How strongly can an electron–hole liquid bind?

Electrons of charge −1 and principal masses 1, 1 and 2 neutralize holes of charge 1 and principal masses 1, 1 and 3, in three dimensions, with Coulomb forces, in Hartree units. Both are fermions, whose numbers of flavours (spins and valleys, electrons first) are (4, 1), (4, 2), (6, 2), (8, 1) or (8, 2). We bound e, the least energy per hole over all numbers of particles.

The ratios of lower to upper bounds come from the printed numbers, and are rounded up.

Freeze one species, and let the other, with ν flavours and density ρ, move among them. By the Lieb–Thirring inequality its kinetic energy is at least K∫ρ^(5/3), with K = 0.3(6π²/(1.456ν))^(2/3)/m, where the geometric mean mass m is 1.26 for electrons and 1.443 for holes. Each step is rounded to the safe side.

Baxter's inequality bounds the whole Coulomb energy by −pΣ1/Dᵢ, Dᵢ being a moving particle's distance to the nearest frozen one, and p = 3. Add and subtract μ for each moving particle. Minimizing over ρ, the well (p/r − μ)₊ around each frozen particle costs at most w/√μ, with w = (π²/2)(0.6/K)^(3/2)p³. So e ≥ −μ − w/√μ.

Flavours | (4, 1) | (4, 2) | (6, 2) | (8, 1) | (8, 2)
electrons move: K | 1.117 | 1.117 | 0.8527 | 0.7039 | 0.7039
w | 52.46 | 52.46 | 78.65 | 104.9 | 104.9
best μ | 8.83 | 8.83 | 11.6 | 14.0 | 14.0
e ≥ | −26.5 | −26.5 | −34.7 | −42.1 | −42.1
holes move: K | 2.458 | 1.548 | 1.548 | 2.458 | 1.548
w | 16.07 | 32.16 | 32.16 | 16.07 | 32.16
best μ | 4.01 | 6.37 | 6.37 | 4.01 | 6.37
e ≥ | −12.1 | −19.2 | −19.2 | −12.1 | −19.2

Thomas–Fermi theory keeps the screening. By Teller's theorem its molecules lie above their separate atoms. For an atom of charge z, any screened potential zχ(br)/r with χ(0) = 1 gives E ≥ −1.6π(0.6/K)^(3/2)z^(5/2)I/√b − z²bJ/2, with I = ∫χ^(5/2)dy/√y and J = ∫χ′²dy. The best b turns that into −cz^(7/3)/K.

χ(y) | I, a Beta function | J | c ≤
(1 − y), cut at 1 | B(1/2, 7/2) = 0.9817 | 1 | 2.609
(1 − y)⁶, cut at 1 | B(1/2, 16) = 0.4466 | 36/11 | 2.291
(1 + y)^(−7/2) | B(1/2, 33/4) = 0.6265 | 49/32 | 2.229
(1 + y)^(−5) | B(1/2, 12) = 0.5170 | 25/11 | 2.237

By the Lieb–Oxford inequality, exchange and correlation gain at most 1.64∫ρ^(4/3). A share x of the kinetic energy caps that at 1.64²/(4xK) for each moving particle. So e ≥ −a/(1 − x) − s/x, which at best is −(√a + √s)², with the atoms' a = 2.229/K and s = 0.6724/K. Finally, split H = (T₁ + θV) + (T₂ + (1 − θ)V) to use both kinetic energies. Bounds −A and −B go with the coupling's square, so e ≥ −θ²A − (1 − θ)²B, or −AB/(A + B) at best.

Flavours | (4, 1) | (4, 2) | (6, 2) | (8, 1) | (8, 2)
electrons move: a | 1.996 | 1.996 | 2.615 | 3.167 | 3.167
s | 0.6020 | 0.6020 | 0.7886 | 0.9553 | 0.9553
e ≥ | −4.80 | −4.80 | −6.28 | −7.61 | −7.61
holes move: a | 0.9069 | 1.440 | 1.440 | 0.9069 | 1.440
s | 0.2736 | 0.4344 | 0.4344 | 0.2736 | 0.4344
e ≥ | −2.18 | −3.46 | −3.46 | −2.18 | −3.46
electrons' θ, by Teller | 0.31 | 0.42 | 0.36 | 0.22 | 0.31
e ≥, both, by Baxter | −8.31 | −11.2 | −12.4 | −9.40 | −13.2
e ≥, both, by Teller | −1.50 | −2.02 | −2.24 | −1.70 | −2.38

From above, distant excitons with a spherical 1s orbital and the direction-averaged reduced mass 18/29 give e ≤ −0.3103. Fermi seas at hole density n give tn^(2/3) − un^(1/3), or −u²/(4t) at best.

Flavours | (4, 1) | (4, 2) | (6, 2) | (8, 1) | (8, 2)
t, kinetic | 4.596 | 3.427 | 3.087 | 4.065 | 2.896
u, exchange | 1.486 | 1.299 | 1.226 | 1.366 | 1.179
e ≤, seas | −0.120 | −0.123 | −0.121 | −0.114 | −0.119
best lower/best upper | 4.84 | 6.51 | 7.22 | 5.48 | 7.67

So the matter is stable, and its binding is known to within a factor that runs from 4.84 to 7.67.